Bottom of the lowest band, from local energies, in a one-dimensional lattice with a centre of inversion

A particle in the infinite continuum has H = −∇² + V, where

V = −4 C₁ + C₂ + 0.8 C₃
C₁ = cos x
C₂ = cos 3x
C₃ = cos 4x

Here x is the position times the lattice's wave number b, and energies are in units of ħ²b²/2m. Bound the least energy E₀, which is measured from V's mean.

Bounds are rounded outwards (lower ones down, upper ones up). Percentages come from the printed numbers.

Term by term V ≥ −(4×1 + 1×1 + 0.8×1) = −5.8, and subdividing the cell proves V ≥ v = −4.35. To improve on E₀ ≥ −4.35, write H = (∇ + ∇S)†·(∇ + ∇S) + ε, with S real and periodic. Here ε = V + ∇²S − |∇S|² is the local energy of exp(−S). The first term is nonnegative and annihilates exp(−S), so min ε ≤ E₀ ≤ max ε (Barta).

Build S from C₁, C₂ and C₃. Each symmetrized wave C below has −∇²C = tC, so its coefficient in ∇Cᵢ·∇Cⱼ is that in CᵢCⱼ times (tᵢ + tⱼ − t)/2.

wave | t | size at most
C₁ | 1 | 1
C₂ | 9 | 1
C₃ | 16 | 1
C₄ = cos 2x | 4 | 1
C₅ = cos 5x | 25 | 1
C₆ = cos 6x | 36 | 1
C₇ = cos 7x | 49 | 1
C₈ = cos 8x | 64 | 1

C₁² = 1/2 + (1/2) C₄, so |∇C₁|² = 1/2 − (1/2) C₄
C₁C₂ = (1/2) C₄ + (1/2) C₃, so ∇C₁·∇C₂ = (3/2) C₄ − (3/2) C₃
C₁C₃ = (1/2) C₂ + (1/2) C₅, so ∇C₁·∇C₃ = 2 C₂ − 2 C₅
C₂² = 1/2 + (1/2) C₆, so |∇C₂|² = 9/2 − (9/2) C₆
C₂C₃ = (1/2) C₁ + (1/2) C₇, so ∇C₂·∇C₃ = 6 C₁ − 6 C₇
C₃² = 1/2 + (1/2) C₈, so |∇C₃|² = 8 − 8 C₈

For S = s₁C₁ + s₂C₂ + s₃C₃, ε has mean −0.5 s₁² − 4.5 s₂² − 8 s₃², and its terms include C₁ times −4 − s₁ − 12 s₂s₃, C₂ times 1 − 9 s₂ − 4 s₁s₃ and C₃ times 0.8 − 16 s₃ + 3 s₁s₂.

The coefficients −4, 1/9 and 0.05 would make ∇²S cancel V. Tuned for a term-by-term estimate, S = −0.27 C₁ + 0.11 C₂ + 0.044 C₃ gives
ε = −0.106388 − 3.78808 C₁ + 0.05752 C₂ + 0.0069 C₃ + 0.12555 C₄ − 0.04752 C₅ + 0.05445 C₆ + 0.05808 C₇ + 0.015488 C₈.
The waves add up to at most 4.154 in size, so E₀ ≥ −4.27.

Tuned for the true minimum, S = −1.2 C₁ + 0.14 C₂ + 0.02 C₃ gives
ε = −0.8114 − 2.8336 C₁ − 0.164 C₂ − 0.024 C₃ + 1.224 C₄ − 0.096 C₅ + 0.0882 C₆ + 0.0336 C₇ + 0.0032 C₈.
Subdivision proves −2.69 ≤ ε ≤ 3.6 everywhere.

Since min ε is concave in S, it can be maximized numerically, and then proved by subdivision. The listed waves join S in order of their terms' sizes in the last ε above. The shortfall is measured from the upper end of −2.57953242 ≤ E₀ ≤ −2.57953241, which Ritz's method and a Schur complement give in 56 fully symmetric functions (the ground state is positive, so it has that symmetry).

waves in S | rounded coefficients of C₁, C₂, C₃ | E₀ ≥ | relative shortfall | time
C₁, C₂ and C₃ | −1.2, 0.14, 0.02 | −2.680 | 3.9% | 19 ms
+ C₄, C₅ | −1.6, 0.16, −0.01 | −2.602 | 0.87% | 32 ms
+ C₆, C₇, C₈ | −2.1, −0.01, 0.06 | −2.5806 | 0.041% | 48 ms
+ 8 more from the previous row's ε | −2.1, −0.02, 0.07 | −2.5795389 | 0.00025% | 0.1 s

The dual of the first row minimizes the energy over densities subject only to the uncertainty relation ⟨−∇²⟩ ≥ (1/4) ⟨C₁⟩²/⟨1/2 − (1/2) C₄⟩ and those for other mixtures of C₁, C₂ and C₃. These means are uncertified:

mean of | relaxed density | ground state
C₁ | 0.75 | 0.77
C₂ | −0.098 | −0.008
C₃ | −0.16 | −0.09
−∇² | 0.55 | 0.56

Second-order perturbation theory gives −4²×(1/2)/1 − 1²×(1/2)/9 − 0.8²×(1/2)/16 ≈ −8.076, which is provably too low, by about 213% of |E₀|.